Casimir bounds for Ni₁₂ as a 12-site fragment of the face-centred cubic lattice

All 12 sites are Ni²⁺ (s = 1). H = Σ J Sᵢ·Sⱼ over 25 bonds (model values, cm⁻¹):
J = 20 on 1–2, 1–3, 1–4, 2–4, 2–5, 3–4, 3–7, 3–8, 3–9, 4–5, 4–6, 4–7, 4–9, 4–10, 5–10, 6–9, 6–10, 7–9, 8–9, 8–11, 9–10, 9–11, 9–12, 10–12, 11–12
Bound E₀, the lowest of its 531,441 energies, by splitting H into solvable pieces.

Bounds are rounded outwards (lower ones down, upper ones up). Gaps, the slack and its shares come from the printed numbers.

If H is a sum of pieces, E₀ is at least the sum of their lowest eigenvalues. S(A) sums the spins on the sites A, so S(A)² = Σ s(s+1) + 2Σ Sᵢ·Sⱼ. Two such spins of sizes a and b, coupled to c (written a ⊗ b → c), have S(A)·S(B) = [c(c+1) − a(a+1) − b(b+1)]/2. Images are under the 4 symmetries generated by (1 5)(3 10)(6 7)(8 12) and (1 8)(2 11)(4 9)(5 12).

Minimizing each bond, E₀ ≥ −25×20×1×(1 + 1) = −1000. That would need S₄·S(1,2,3,5,6,7,9,10) = −8×2 = −16, below its minimum −9.

A star is a site with some of its neighbours. A linear program shares the couplings among stars:
  10 S₄·S(1,2,3,5,6,7,10) ≥ −10×1×(7 + 1) = −80; likewise S₉·S(3,6,7,8,10,11,12)
  10 S₄·S(1,2,5,6,7,9) ≥ −10×1×(6 + 1) = −70; likewise S₉·S(4,6,7,8,11,12)
  10 S₃·S(1,4,7,8) ≥ −10×1×(4 + 1) = −50; likewise S₃·S(1,7,8,9), S₁₀·S(4,5,6,12) and S₁₀·S(5,6,9,12)
  20 S₂·S(1,5) ≥ −20×1×(2 + 1) = −60; likewise S₁₁·S(8,12)
Pairs in several pieces get their full J: 2×10 = 20 on 1–3, 1–4, 2–4, 3–4, 3–7, 4–6, 4–9 (and pairs equivalent by symmetry). So E₀ ≥ −2×80 − 2×70 − 4×50 − 2×60 = −620. No weights do better: ⟨Sᵢ·Sⱼ⟩ = −1.5 on 1–2, 1–3, 4–6; −1 on 1–4, 2–4, 3–4, 3–7, 4–9 (and images) obeys all such inequalities at this energy. But it makes S(3,4,7,9)² = 8 + 2×(−4×1 − 2×1.5) = −6, below its minimum 0.

Adding triangles and tetrahedra:
  5 S(3,4,7,9)² ≥ 0; likewise S(4,6,9,10)²
  10 S₆·S(4,9,10) ≥ −10×1×(3 + 1) = −40; likewise S₇·S(3,4,9)
  10 S₁·S(2,3) ≥ −10×1×(2 + 1) = −30; likewise S₅·S(2,10), S₈·S(3,11) and S₁₂·S(10,11)
  5 S(1,2,4)² ≥ 0; likewise S(2,4,5)², S(8,9,11)² and S(9,11,12)²
  5 S(1,3,4)² ≥ 0; likewise S(3,8,9)², S(4,5,10)² and S(9,10,12)²
Pairs in several pieces get their full J: 2×10 = 20 on 1–2, 1–3, 1–4, 2–4, 3–4, 3–7, 4–6, 4–9 (and pairs equivalent by symmetry). Subtract the squares' s(s+1) terms, 160×2 = 320. So E₀ ≥ −2×40 − 4×30 − 320 = −520. Bicliques such as S(4,9)·S(3,6,7,10) gain nothing.

S(A)², S(B)² and S(A)·S(B) commute, so mixed pieces are solvable too, bonded or not:
  20 S₁·S(2,3,4) + 5 S(2,3,4)² is least at 1 ⊗ 2 → 1: 20×(−3) + 5×6 = −30 [4 images]
  20 S₆·S(4,9,10) + 5 S(4,9,10)² is least at 1 ⊗ 2 → 1: 20×(−3) + 5×6 = −30 [2 images]
  −10 S₂·S₃ ≥ −10×1×1 = −10; likewise S₂·S₁₀, S₃·S₁₁ and S₁₀·S₁₁
Pairs in several pieces get their full J: 10 − 10 = 0 on 2–3; 2×10 = 20 on 2–4, 3–4, 4–9 (and pairs equivalent by symmetry). Subtract the squares' s(s+1) terms, 90×2 = 180. So E₀ ≥ −4×30 − 2×30 − 4×10 − 180 = −400.

Any state's mean energy bounds E₀ from above. A collinear state with 2, 3, 4, 10, 11 down frustrates 2–4, 3–4, 4–10, 6–9, 7–9, 8–9, 9–12 and gives −18×20 + 7×20 = −220. In a coupled state Sᵢ acts as gᵢS(A) (projection theorem), with g = 1 at first. Joining A to B adds the energy K times the product S(A)·S(B), where K = Σ J gᵢgⱼ over the bonds between them:
  Align S(2,10) to 2: g = 1/2.
  Align S(4,9) to 2: g = 1/2, inner bonds 20×1 = 20.
  Align S(6,7) to 2: g = 1/2.
  Align S(8,12) to 2: g = 1/2.
  S(2,10) with S₅, 2 ⊗ 1 → 1: product (2 − 6 − 2)/2 = −3, K = 2×20×(1/2) = 20, energy −60; g scales by (6 − 3)/2 = 3/2 and −1/2.
  S(2,5,10) with S₃, 1 ⊗ 1 → 2: product (6 − 2 − 2)/2 = 1, K = 0, energy 0; g scales by 1/2 and 1/2.
  S(8,12) with S₁₁, 2 ⊗ 1 → 1: product (2 − 6 − 2)/2 = −3, K = 2×20×(1/2) = 20, energy −60; g scales by (6 − 3)/2 = 3/2 and −1/2.
  S₁ with S(8,11,12), 1 ⊗ 1 → 2: product (6 − 2 − 2)/2 = 1, K = 0, energy 0; g scales by 1/2 and 1/2.
  S(1,8,11,12) with S(2,3,5,10), 2 ⊗ 2 → 1: product (2 − 6 − 6)/2 = −5, K = 2×20×(3/8)×(1/2) + 20×(1/2)×(1/2) + 20×(3/8)×(3/8) = 15.3125, energy −76.5625; g scales by 1/2 and 1/2.
  S(1,2,3,5,8,10,11,12) with S(6,7), 1 ⊗ 2 → 3: product (12 − 2 − 6)/2 = 2, K = 20×(1/4)×(1/2) + 20×(3/16)×(1/2) = 4.375, energy 8.75; g scales by (2 + 2)/12 = 1/3 and 2/3.
  S(1,2,3,5,6,7,8,10,11,12) with S(4,9), 3 ⊗ 2 → 1: product (2 − 12 − 6)/2 = −8, K = 3×20×(1/12)×(1/2) + 5×20×(1/16)×(1/2) + 2×20×(−1/24)×(1/2) + 4×20×(1/3)×(1/2) = 18.125, energy −145.
So E₀ ≤ 20 − 2×60 − 76.5625 + 8.75 − 145 = −312.8125, with S = 1.

method | certified E₀ | relative gap to −346.00
25 bonds | ≥ −1000.00 | 189%
+ 578 stars | ≥ −620.00 | 79%
+ 18 triangles and tetrahedra | ≥ −520.00 | 50%
+ 33 bicliques | ≥ −520.00 | 50%
10 pieces as above | ≥ −400.00 | 16%
best mixed pieces found on pairs, ≤ 6 connected sites, stars or bicliques (0.3 s) | ≥ −395.94 | 14%
SDP, ⟨O†O⟩ ≥ 0 for O linear in the spins (23 moments, <0.1 s) | ≥ −500.01 | 45%
SDP, O quadratic (630 moments, 0.5 s) | ≥ −359.28 | 3.8%
collinear | ≤ −220.00 | 36%
coupled | ≤ −312.81 | 9.6%
matrix-product state (80 multiplets kept, S = 1, 2 s) | ≤ −346.00 | 0

Uncertified ⟨Sᵢ·Sⱼ⟩, averaged over images, in the matrix-product state (coupled state in brackets): −1.334 (−1.359) on 1–2, −1.215 (−1.098) on 1–3, −0.493 (−0.167) on 1–4, 0.028 (−0.042) on 2–4, −0.017 (−0.292) on 3–4, −0.638 (0.219) on 3–7, −1.143 (−1.333) on 4–6, 0.725 (1.000) on 4–9. The last split's slack, −346 + 400 = 54, divides among its pieces by how far their means in that state (from unrounded correlations) exceed their minima:
piece | mean | minimum | share with images
20 S₁·S(2,3,4) + 5 S(2,3,4)² | −22.7 | −30 | 54%
20 S₆·S(4,9,10) + 5 S(4,9,10)² | −21.6 | −30 | 31%
−10 S₂·S₃ | −8.05 | −10 | 14%
Rounding makes the shares total 99%.